Anticommutation bounds for Ising bonds with mixed axes on a 15-site fragment of the simple cubic lattice

With Pauli matrices X, Y, Z on 15 sites, H is the sum of
−XᵢXⱼ on i–j = 1–2, 2–4, 2–6, 3–8, 5–8, 7–8, 8–9, 8–11, 8–13, 10–14, 12–14, 14–15
−3ZᵢZⱼ on i–j = 1–3, 1–5, 3–4, 4–9, 5–6, 6–9, 7–10, 7–12, 10–11, 11–15, 12–13, 13–15
Bound its lowest eigenvalue E₀.

Bounds, including those on the stars' eigenvalues, are rounded outwards (lower ones down, upper ones up). Percentages come from the printed bounds.

The 24 terms alone give E₀ ≥ −12×1 − 12×3 = −48. If strings P anticommute in pairs, (Σ cP)² = Σ c². Split H into such groups, and add up their minima:
  −X₁X₂ − 3Z₁Z₅ ≥ −√10
  −X₂X₄ − 3Z₃Z₄ ≥ −√10
  −X₂X₆ − 3Z₆Z₉ ≥ −√10
  −X₃X₈ − 3Z₁Z₃ ≥ −√10
  −X₅X₈ − 3Z₅Z₆ ≥ −√10
  −X₇X₈ − 3Z₇Z₁₀ ≥ −√10
  −X₈X₉ − 3Z₄Z₉ ≥ −√10
  −X₈X₁₁ − 3Z₁₁Z₁₅ ≥ −√10
  −X₈X₁₃ − 3Z₁₂Z₁₃ ≥ −√10
  −X₁₀X₁₄ − 3Z₁₀Z₁₁ ≥ −√10
  −X₁₂X₁₄ − 3Z₇Z₁₂ ≥ −√10
  −X₁₄X₁₅ − 3Z₁₃Z₁₅ ≥ −√10
So E₀ ≥ −12×√10 ≥ −37.948.

Or split H into stars, each with half of each of one site's bonds. Their lowest eigenvalues are at least −3.042 for {1,3…7,9…13,15}, −1.5 for {2,14} and −3 for {8}, so E₀ ≥ −42.504.

From above, take a stabilizer state with Z₁Z₃ = Z₁Z₅ = Z₃Z₄ = Z₄Z₉ = Z₅Z₆ = Z₇Z₁₀ = Z₇Z₁₂ = Z₁₀Z₁₁ = Z₁₁Z₁₅ = Z₁₂Z₁₃ = +1. Then Z₆Z₉ = Z₁Z₃·Z₁Z₅·Z₃Z₄·Z₄Z₉·Z₅Z₆ = +1 and Z₁₃Z₁₅ = Z₇Z₁₀·Z₇Z₁₂·Z₁₀Z₁₁·Z₁₁Z₁₅·Z₁₂Z₁₃ = +1. The other 12 terms average 0, as each anticommutes with one of these (X₁X₂ with Z₁Z₃, X₂X₄ with Z₃Z₄, X₂X₆ with Z₅Z₆, X₃X₈ with Z₁Z₃, X₅X₈ with Z₁Z₅, X₇X₈ with Z₇Z₁₀, X₈X₉ with Z₄Z₉, X₈X₁₁ with Z₁₀Z₁₁, …). So E₀ ≤ −12×3 = −36.

A Lanczos vector on 32,768 states certifies E₀ ≤ −37.00908. Relative to that upper bound, the groups are 2.5% off, the stars 15% and the stabilizer state 2.7%. A moment bound minimizes ⟨H⟩ requiring only ⟨O†O⟩ ≥ 0, for O in the span of 1 and:
  the 45 single Paulis (11 moments after symmetry): no gain over −48
  the 24 terms, knowing only which anticommute (Lovász): E₀ ≥ −37.948, 2.5% off
  the terms, with their true products (21 moments): E₀ ≥ −37.948, 2.5% off
  + all strings on a site or bond (51 moments, 0.1 s): E₀ ≥ −37.279, 0.73% off
  + products of touching terms (109 moments, 0.3 s): E₀ ≥ −37.0157, 0.018% off
  + products of any two terms (297 moments, 7 s): E₀ ≥ −37.0091, <0.001% off

Uncertified means of each type of term:
term | Lovász | last relaxation | a ground state
XX | 0.316 | 0.170 | 0.170
ZZ | 0.949 | 0.971 | 0.971